A parabolic quantum dot with Dresselhaus coupling in a magnetic field

An electron in the continuum plane has H = ½π² + ½r² + 1.25(σ_xπ_x − σ_yπ_y) + ½σ_z, with π = p + 0.75(−y, x) for a field B = 1.5, Pauli matrices σ and ħ = m = e = 1. Enclose E, the lowest level with J = L_z − σ_z/2 = −1/2.

Bounds, including intermediate ones, are rounded outwards (lower ones down, upper ones up). Relative gaps and percentages come from the printed numbers.

The Fock–Darwin frequencies are Ω = √(1 + 0.5625) = 1.25 and Ω ± B/2 = 2 and 0.5. With n₊ and n₋ circular quanta, L_z = n₊ − n₋ and the energy is 1.25 + 2n₊ + ½n₋ + ½σ_z. The coupling raises n₊ while turning ↓ to ↑, with the squared element (1.25·2)²(n₊ + 1)/1.25 = 5(n₊ + 1), and raises n₋ while turning ↑ to ↓, with 0.3125(n₋ + 1). The sector is a chain with energies aᵢ and bonds bᵢ from i to i + 1:
i | n₊, n₋, spin | aᵢ | bᵢ²
0 | 0, 0, ↑ | 1.75 | 0.3125
1 | 0, 1, ↓ | 1.25 | 5
2 | 1, 1, ↑ | 4.25 | 0.625
3 | 1, 2, ↓ | 3.75 | 10
4 | 2, 2, ↑ | 6.75 | 0.9375
5 | 2, 3, ↓ | 6.25 | 15
6 | 3, 3, ↑ | 9.25 | 1.25
7 | 3, 4, ↓ | 8.75 | 20
8 | 4, 4, ↑ | 11.75 | 1.5625
9 | 4, 5, ↓ | 11.25 | 25

Read as a gauge field, the coupling costs 1.5625, and the diamagnetic inequality gives H ≥ 1 − 1.5625 − 0.5 = −1.0625. Completing a square on each mode instead leaves 1.25 − 0.5 − 2.5 for ↓ and 1.25 + 0.5 − 0.625 for ↑, so H ≥ −1.75.

Cutting the chain gives upper bounds. For lower bounds, Cauchy–Schwarz trades each bond b of the tail for shifts −w and −b²/w of its two sites. If the tail then stays above ε, there are at most as many levels below ε as negative pivots dᵢ = aᵢ − ε − bᵢ²/dᵢ₊₁.

Keep 4 sites, with w alternating between 2 and 0.22 from b₃ on. Site 4 becomes 6.75 − 0.22 − 10/2 ≥ 1.530, and site 5 becomes 6.25 − 2 − 0.9375/0.22 ≥ −0.012. Every two sites these rise by 0 and 1.1. At ε = −0.145:
  d₃ = 3.895 − 2 ≈ 1.895
  d₂ = 4.395 − 0.625/1.895 ≈ 4.065185
  d₁ = 1.395 − 5/4.065185 ≈ 0.165044
  d₀ = 1.895 − 0.3125/0.165044 ≈ 0.0016
With no negative pivots, E ≥ −0.145. The plain cut at ε = −0.109 has
  d₃ = 3.859
  d₂ = 4.359 − 0.625/3.859 ≈ 4.19704
  d₁ = 1.359 − 5/4.19704 ≈ 0.167684
  d₀ = 1.859 − 0.3125/0.167684 ≈ −0.0046
With one negative pivot, E ≤ −0.109.

Keep 8 sites, with w alternating between 2 and 0.17 from b₇ on. Site 8 becomes 11.75 − 0.17 − 20/2 ≥ 1.5800000, and site 9 becomes 11.25 − 2 − 1.5625/0.17 ≥ 0.0588235. Every two sites these rise by 0 and 0.66. At ε = −0.1303283:
  d₇ = 8.8803283 − 2 ≈ 6.8803283
  d₆ = 9.3803283 − 1.25/6.8803283 ≈ 9.198650923
  d₅ = 6.3803283 − 15/9.198650923 ≈ 4.749654397
  d₄ = 6.8803283 − 0.9375/4.749654397 ≈ 6.6829455177
  d₃ = 3.8803283 − 10/6.6829455177 ≈ 2.3839821195
  d₂ = 4.3803283 − 0.625/2.3839821195 ≈ 4.1181619042
  d₁ = 1.3803283 − 5/4.1181619042 ≈ 0.1661943936
  d₀ = 1.8803283 − 0.3125/0.1661943936 ≈ 0.00000013
With no negative pivots, E ≥ −0.1303283. The plain cut at ε = −0.1303267 has
  d₇ = 8.8803267
  d₆ = 9.3803267 − 1.25/8.88033 ≈ 9.239566
  d₅ = 6.3803267 − 15/9.239566 ≈ 4.7568738
  d₄ = 6.8803267 − 0.9375/4.7568738 ≈ 6.68324348
  d₃ = 3.8803267 − 10/6.68324348 ≈ 2.38404723
  d₂ = 4.3803267 − 0.625/2.38404723 ≈ 4.118167464
  d₁ = 1.3803267 − 5/4.118167464 ≈ 0.166194433
  d₀ = 1.8803267 − 0.3125/0.166194433 ≈ −0.0000010
With one negative pivot, E ≤ −0.1303267.

In exact arithmetic, with gaps relative to the oscillator energy 1.25:
sites | first w | lower | upper | relative gap | seconds
1 | 2.7 | −1.0 | 1.8 | 2.2 | 0.02
2 | 2 | −0.9 | 0.9 | 1.4 | 0.04
3 | 0.33 | −0.145 | −0.076 | 0.055 | 0.04
4 | 2 | −0.145 | −0.109 | 0.029 | 0.04
5 | 0.22 | −0.1305 | −0.1293 | 9.6e-4 | 0.04
6 | 2 | −0.13042 | −0.13007 | 2.8e-4 | 0.04
8 | 2 | −0.1303283 | −0.1303267 | 1.3e-6 | 0.04
10 | 2 | −0.1303280138 | −0.1303280098 | 3.2e-9 | 0.04

The eigenstate's weights on sites 0 to 7 are about 0.06210, 0.70262, 0.20715, 0.02278, 0.00510, 2.1e-4, 3.7e-5 and 9.1e-7 (uncertified). They give ⟨σ_z⟩ ≈ −0.451. Second-order perturbation theory from site 1 gives 1.25 − 0.3125/0.5 − 5/3 ≈ −1.042, which is below the best lower bound by 73% of 1.25.

The lowest level at six values of J:
J | without the coupling | lower | upper
3/2 | 2.75 | 0.71400 | 0.71401
1/2 | 0.75 | −0.47460 | −0.47459
−1/2 | 1.25 | −0.13033 | −0.13032
−3/2 | 1.75 | 0.23408 | 0.23409
−5/2 | 2.25 | 0.61238 | 0.61239
−7/2 | 2.75 | 1.00098 | 1.00099
Of these, J = 1/2 is the lowest.